Completing the square for H₆⁵⁺ as a trigonal prism

Nuclei 1–3 (charge 1) are at height z = 0.6, 0.9 from the z axis, at azimuths 0°, 120° and 240°; nuclei 4–6 (charge 1) are at height z = −0.6, 0.9 from the z axis, at azimuths 0°, 120° and 240°. They are held fixed. An electron in ℝ³, at distances r₁, …, r₆ from them, has H = −½Δ − 1/r₁ − … − 1/r₆ in atomic units. We bound its ground energy E from below by an inequality that holds point by point.

Bounds are rounded outwards (lower ones down, upper ones up). Gaps, and the percentages of them closed, come from the printed numbers.

For any real vector field F, ‖∇ψ + Fψ‖² ≥ 0 shows that E is at least the infimum of W = V + ½div F − ½|F|², V being H's potential. With unit vectors uᵢ pointing away from the nuclei, div uᵢ = 2/rᵢ. So F = u₁ + u₂ + u₃ + u₄ + u₅ + u₆ cancels V exactly, but reaches |F| = 6 far away and proves only E ≥ −18.

The point group D₃h makes all 6 sites equivalent. The distances are
site | to 1 | to 2 | to 3 | to 4 | to 5 | to 6
1 | 0 | 1.56 | 1.56 | 1.2 | 1.97 | 1.97

Keep those cusps but let F = Σ fᵢuᵢ weaken with tᵢ = rᵢ/(rᵢ + 1.2). Then V + ½div F = Σ [(fᵢ − Zᵢ)/rᵢ + ½uᵢ·∇fᵢ], Zᵢ being the charges. Tuning the coefficients, and then searching among round ones nearby, gives
f₁ = 1 − 1.6t₁ − 2.9t₁² + 1.2t₁(t₂+t₃) + 2.1t₁t₄ − 0.3t₁(t₅+t₆),
and the others by symmetry. Far away every t is 1, so Σ fᵢ = 6×0.4 = 2.4 and W = −2.88. At some nearer points, in floating point, with W from the two rounded columns before it:
point | all tᵢ | all fᵢ | V + ½div F | ½F² | W
centroid | 0.47 0.47 0.47 0.47 0.47 0.47 | 0.47 0.47 0.47 0.47 0.47 0.47 | −4.327 | 0.000 | −4.327
midway 1–4 | 0.33 0.58 0.58 0.33 0.58 0.58 | 0.73 0.28 0.28 0.73 0.28 0.28 | −3.767 | 0.402 | −4.169
midway 1–2 | 0.39 0.39 0.53 0.54 0.54 0.60 | 0.67 0.67 0.34 0.32 0.32 0.30 | −3.754 | 0.427 | −4.181
midway 1–5 | 0.45 0.45 0.55 0.45 0.45 0.55 | 0.52 0.52 0.32 0.52 0.52 0.32 | −4.113 | 0.172 | −4.285
1.2 beyond 1, seen from the centroid | 0.50 0.68 0.68 0.64 0.72 0.72 | 0.75 0.28 0.28 0.31 0.29 0.29 | −1.664 | 2.197 | −3.861
At a nucleus W stays finite, but can depend on the direction of approach: −3.58 ± 0.31 at 1. The lowest value that a search finds is −4.356, at the distances 0.41, 1.9, 1.9, 1.2, 2.2, 2.2 from the nuclei. Points prove nothing between them, so interval arithmetic covers space, up to symmetry, with about 50000 boxes, and proves W ≥ −4.36 in all of them and beyond. Hence E ≥ −4.36.

W is concave in the coefficients, so tuning them is a convex problem. The proved floors below come from unrounded coefficients, tuned with a penalty on their size and a margin far away to spare boxes; the last column is the optimum without those, on sample points and uncertified. If ten million boxes give no proof, the penalty is raised, and the table counts only the last try. Gaps are measured from the top of −4.19788 ≤ E ≤ −4.19702, which 19 Sturmian shells give in 2.3 s.
terms in fᵢ | coefficients | E ≥ | gap/(−E) | boxes | time | optimum
tᵢ | 1 | −6.24 | 49% | 1000 | 0.2 s | −6.21
up to tᵢ² | 2 | −5.98 | 42% | 2000 | 0.1 s | −5.91
up to tᵢ⁴ | 4 | −4.66 | 11% | 20000 | 0.4 s | −4.65
up to tᵢ², tᵢtⱼ | 5 | −4.33 | 3.2% | 60000 | 0.6 s | −4.32
up to tᵢ³, tᵢtⱼ | 6 | −4.269 | 1.7% | 700000 | 3.2 s | −4.268
up to tᵢ⁴, tᵢtⱼ, tᵢ²tⱼ, tᵢtⱼ² | 13 | −4.226 | 0.69% | 1000000 | 5.5 s | −4.225

From the optimum −5.91, two more powers of tᵢ close 74% of the gap, and the products tᵢtⱼ instead close 93%. In the second row, 94% of the optimum's Lagrange multipliers sit within 0.06 of {1–6}, where W swings over −4.77 ± 1.13 with the direction. With the products that swing is ± 0.28. Leaving out one product and its symmetric partners lowers the optimum −4.32 to −4.43 for t₁t₂ (1.56 apart) and −4.42 for t₁t₄ (1.2 apart), but widens the fourth row's optimal gap by under a fifth for t₁t₅ (1.97 apart).